Barta bounds for the 5gδ level of FBe¹²⁺ at R = 2

An electron in ℝ³ has H = −½Δ − 9/r_A − 4/r_B in atomic units, with A and B fixed 2 apart. With ξ = (r_A+r_B)/2 and η = (r_B−r_A)/2, 5gδ is ρ²e^(2iφ)f(ξ)g(η), in cylindrical ρ and φ, where f has no node and g has 2 nodes. We enclose its energy E without any integral.

Bounds are rounded outwards (lower ones down, upper ones up). Gaps come from the printed bounds.

For E = −(1/2)p², 2r_Ar_B(H−E) acts on fg as the sum of
X = −(ξ²−1)∂² − 6ξ∂ + p²(ξ²−1) − 26ξ and Y = −(1−η²)∂² + 6η∂ + p²(1−η²) − 10η.
X's lowest eigenvalue α and Y's third β grow with p and cancel at 5gδ, so α + β ≥ 0 at some p proves E ≥ −(1/2)p². Barta's inequality, applied between the nodes, keeps them within the ranges of Xf/f and Yg/g for trial functions with the right numbers of nodes. These ratios have poles unless Xf and Yg vanish at the nodes.

From below, take p = 2.627, t = (ξ−1)/(ξ+1) in [0,1), and f = (ξ+1)^(1.949) e^(−2.627ξ)h(t). Then Xf/f has the term (5.254×4.949 − 26)ξ ≥ 0.002046, and the rest is −16.0870 − 7.6966t − [t(1−t)²h″ + (3 − 8.61t − 4.898t²)h′]/h. Put h = exp(∫v dt) with v = 0.661. That makes the rest
−18.0700 − 2.4423t + 4.1114t² − 0.4369t³,
whose turning and end values are −18.0700 at t = 0, −18.4451 at 0.31 and −16.8379 at 1. Adding the ξ term's 0.002046, α ≥ −18.444.
Put g = (η+0.144)(η−0.585)exp(∫v dη) with v = ℓ + (η+0.144)(η−0.585)(−0.094 − 0.005η), where ℓ ≈ 1.0028 + 0.5017η has the least degree that makes Yg vanish at −0.144 and 0.585. Then Yg/g = 6.9011 − 10η − 6.9011η² − (1−η²)(1.5652 + 0.9153η + 0.0949η² − 0.1099η³ + 0.0030η⁴ + 0.0009η⁵ + (3×10⁻⁵)η⁶) + 6η(1.0108 + 0.5436η − 0.0918η² − 0.005η³) − (−13.1589 − 4.8255η − 2.1098η² + 0.3716η³ + 0.02η⁴), the last bracket coming from differentiating the factor (η+0.144)(η−0.585). That is
18.4949 − 0.0253η − 0.0595η² + 0.1028η³ + 0.0419η⁴ − 0.1108η⁵ + 0.0030η⁶ + 0.0009η⁷ + (3×10⁻⁵)η⁸,
whose turning and end values are 18.5126 at η = −1, 18.4768 at −0.73, 18.4970 at −0.16 and 18.4479 at 1. So β ≥ 18.447, α + β ≥ 0.003, and E ≥ −(1/2)(2.627)² ≥ −3.451. Here and below, coefficients are shown rounded, but each step and value uses the exact ones.

From above, take p = 2.55, and f = (ξ+1)^(2.09) e^(−2.55ξ)h(t). Then Xf/f has the term (5.1×5.09 − 26)ξ ≤ −0.041, and the rest is −16.929 − 8.548t − [t(1−t)²h″ + (3 − 8.02t − 5.18t²)h′]/h. Put h = exp(∫v dt) with v = 0.65. That makes the rest
−18.879 − 3.758t + 4.212t² − 0.423t³,
whose turning and end values are −18.879 at t = 0, −19.759 at 0.48 and −18.847 at 1. Adding the ξ term's −0.041, α ≤ −18.88.
Put g = (η+0.14)(η−0.58)exp(∫v dη) with v = ℓ + (η+0.14)(η−0.58)(−0.09 − 0.01η), where ℓ ≈ 1.014 + 0.379η has the least degree that makes Yg vanish at −0.14 and 0.58. Then Yg/g = 6.503 − 10η − 6.503η² − (1−η²)(1.461 + 0.685η − 0.029η² − 0.092η³ − 0.001η⁴ + 0.002η⁵ + 0.0001η⁶) + 6η(1.021 + 0.419η − 0.086η² − 0.01η³) − (−13.567 − 4.739η − 1.634η² + 0.351η³ + 0.04η⁴)
= 18.609 + 0.179η − 0.863η² − 0.088η³ − 0.128η⁴ − 0.094η⁵ − 0.001η⁶ + 0.002η⁷ + 0.0001η⁸,
whose turning and end values are 17.618 at η = −1, 18.618 at 0.10 and 17.615 at 1. So β ≤ 18.62, α + β ≤ −0.26, and E ≤ −(1/2)(2.55)² ≤ −3.25.

At p = 2.627, α's floor −18.444 becomes −23.79 without the coefficient 0.661. At p = 2.627, β's floor 18.447 becomes 16.65 with the node −0.144 at −0.194, 14.10 with the node −0.144 at −0.094, 11.43 with the node 0.585 at 0.535, 14.99 with the node 0.585 at 0.635, 17.74 without the coefficient −0.094 and 18.462 without the coefficient −0.005. A floor can rise here because the certificate's numbers were rounded. Without (ξ+1)^(1.949), Xf/f would fall like −10.238ξ and give no bound.

Tuning p, the nodes and the polynomials in the two exponents, of the listed degrees in t and η, gives these bounds on E. It starts from a fit to the finite-difference results below. The slack is how far the floors lie under α and β at the true p.
degrees | lower | upper | gap/(−E) | slack under α, β | time
0, 2 | −4.10 | −3.01 | 32% | 5, 0.3 | 50 ms
0, 3 | −4.06 | −3.04 | 30% | 5, 0.006 | 60 ms
1, 4 | −3.446 | −3.349 | 2.8% | 0.04, 0.004 | 70 ms
1, 5 | −3.446 | −3.350 | 2.8% | 0.04, 0.0002 | 80 ms
2, 6 | −3.4411 | −3.4384 | 0.078% | 0.01, 8×10⁻⁵ | 70 ms
3, 8 | −3.43955 | −3.43925 | 0.0087% | 0.0002, <10⁻⁶ | 0.2 s
4, 10 | −3.439523 | −3.439508 | 0.00044% | 6×10⁻⁵, <10⁻⁶ | 0.2 s

Finite differences, uncertified, give E ≈ −3.43951 and α = −β ≈ −18.47, with g vanishing at η ≈ −0.144 and 0.585.